Certifying the spin gap of a square antiprism in the Hubbard model

The eight sites have one orbital each, and the 16 bonds are 1–2–…–8, 1–3, 1–7, 1–8, 2–4, 2–8, 3–5, 4–6, 5–7 and 6–8. The Hamiltonian is H = −t Σ hᵢⱼ + U Σ nᵢ↑nᵢ↓, where hᵢⱼ = Σσ (c†ᵢσ cⱼσ + h.c.) hops along a bond. Here t = 1 and U = 3, so energies are in units of t.

For seven electrons in this finite lattice model, E(S) is the lowest energy with total spin S. Which spin lies lowest, and by how much?

Bounds are rounded outwards (lower ones down, upper ones up, after a tiny safety margin that can shift even round values). Gaps and percentages come from the rounded numbers.

The one-electron levels are −4, −1.414 (twice), 0, 1.414 (twice) and 2 (twice), so seven free electrons leave an open shell, with one in the orbital at 0. That level is spanned by |1⟩ − |2⟩ + |3⟩ − |4⟩ + |5⟩ − |6⟩ + |7⟩ − |8⟩.

S | multiplets | free electrons | E(S) ≤ (numerical eigenvector)
1/2 | 2,352 | −13.66 | −9.860
3/2 | 1,344 | −10.83 | −8.031
5/2 | 216 | −8.00 | −6.080
7/2 | 8 | −2.00 | −1.999

The trial states suggest Δ = E(3/2) − E(1/2) ≈ 1.829, but a positive lower bound on Δ needs a lower bound on E(3/2) above −9.860. We minimize ⟨H⟩ over moments for which ⟨A†B⟩ is a positive semidefinite matrix, and verify the dual solution in interval arithmetic. The sector enters as ⟨A†Z⟩ = 0 for Z = Σnᵢ − 7 and the total Sᶻ − S and S⁺, which annihilate a multiplet's top state. Moments are averaged over the 16 permutations of the sites that preserve H. Rung 0 draws A and B from 1, cᵢσ, nᵢ, nᵢ↑nᵢ↓, cᵢ↑cᵢ↓ and the spins Sᵢ, and each later rung adds a family, all together with adjoints, spin-rotated images and i ↔ j.

rung | added | moments | seconds | E(1/2) ≥ | E(3/2) ≥ | Δ ≥ | Δ ≤
0 | – | 43 and 43 | 0.1 | −13.657 | −10.829 | −0.969 | 5.626
1 | nᵢ↓cᵢ↑ on the 8 sites | 59 and 59 | 0.1 | −10.505 | −8.986 | 0.874 | 2.474
2 | Sᶻᵢcⱼ↑ + S⁻ᵢcⱼ↓ on the 16 bonds | 181 and 181 | 0.6 | −10.142 | −8.483 | 1.377 | 2.111
3 | Sᶻᵢcₖ↑ + S⁻ᵢcₖ↓ on the 12 pairs i, k two bonds apart | 329 and 329 | 1.5 | −10.029 | −8.396 | 1.464 | 1.998
4 | c†ⱼ↓cᵢ↑cᵢ↓ on the 16 bonds | 556 and 556 | 3.8 | −10.004 | −8.362 | 1.498 | 1.973
5 | nᵢcⱼ↑ on the 16 bonds | 836 and 836 | 10 | −9.960 | −8.303 | 1.557 | 1.929
6 | c†c and cc on all 28 pairs (the D, Q and G conditions) | 958 and 958 | 8.1 | −9.931 | −8.139 | 1.721 | 1.900

Rung 1 is the first to prove Δ > 0, and the last bracket is 9.8% as wide as the expected gap. For the other spins, rung 0 without the condition on S⁺ gives E(S) ≥ −8.001 for all S ≥ 5/2. So the ground state is a doublet, and these bounds put every other spin at least 1.721 higher. Here the sectors are small enough for verified Cholesky factorizations of H − E. With the numerical eigenvectors they give −9.8605 ≤ E(1/2) ≤ −9.8604 and −8.0312 ≤ E(3/2) ≤ −8.0311, so 1.8292 ≤ Δ ≤ 1.8294. The differences of each rung's two lower bounds, 1.519, 1.659, 1.633, 1.642, 1.657 and 1.792 from rung 1 on, are only estimates. At rung 6, a rotation-invariant mixture with only ⟨S²⟩ ≥ 15/4 has 436 moments and gives E(3/2) ≥ −8.886, a loss of 0.747. Keeping Sᶻ = 3/2 but dropping the condition on S⁺ gives −8.140, a loss of 0.001.

Some uncertified moments at rung 6, beside the symmetry-averaged trial states', are:

moment | S = 1/2, optimum | S = 1/2, trial | S = 3/2, optimum | S = 3/2, trial
⟨Sᶻ₁⟩ | 0.062 | 0.062 | 0.188 | 0.188
⟨h₁₂⟩ | 0.890 | 0.902 | 0.574 | 0.577
⟨h₁₃⟩ | 0.714 | 0.716 | 0.693 | 0.704
electrons per orbital at −4.000 | 1.958 | 1.959 | 1.938 | 1.953
electrons per orbital at −1.414 | 1.905 | 1.924 | 1.458 | 1.461
electrons per orbital at 0.000 | 1.002 | 0.995 | 0.974 | 0.967
electrons per orbital at 1.414 | 0.064 | 0.054 | 0.516 | 0.527
electrons per orbital at 2.000 | 0.051 | 0.045 | 0.070 | 0.052

For other values of U the first rungs give these lower bounds on Δ.

U | E(1/2) ≤ | E(3/2) ≤ | difference | rung 1 | rung 2 | rung 3 | rung 4 | rung 5 | rung 6
−8 | −30.460 | −24.407 | 6.053 | 4.589 | 4.867 | 5.053 | 5.217 | 5.630 | 5.802
−2 | −16.970 | −13.818 | 3.152 | 2.574 | 2.643 | 2.792 | 2.857 | 3.023 | 3.121
1 | −12.234 | −9.766 | 2.468 | 2.129 | 2.305 | 2.331 | 2.348 | 2.381 | 2.458
2 | −10.968 | −8.833 | 2.135 | 1.471 | 1.819 | 1.876 | 1.904 | 1.954 | 2.089
4 | −8.912 | −7.354 | 1.558 | 0.366 | 0.989 | 1.103 | 1.139 | 1.205 | 1.371
8 | −6.523 | −5.636 | 0.887 | −0.774 | 0.070 | 0.235 | 0.277 | 0.378 | 0.462
16 | −4.897 | −4.354 | 0.543 | −1.168 | −0.300 | −0.171 | −0.085 | 0.047 | 0.082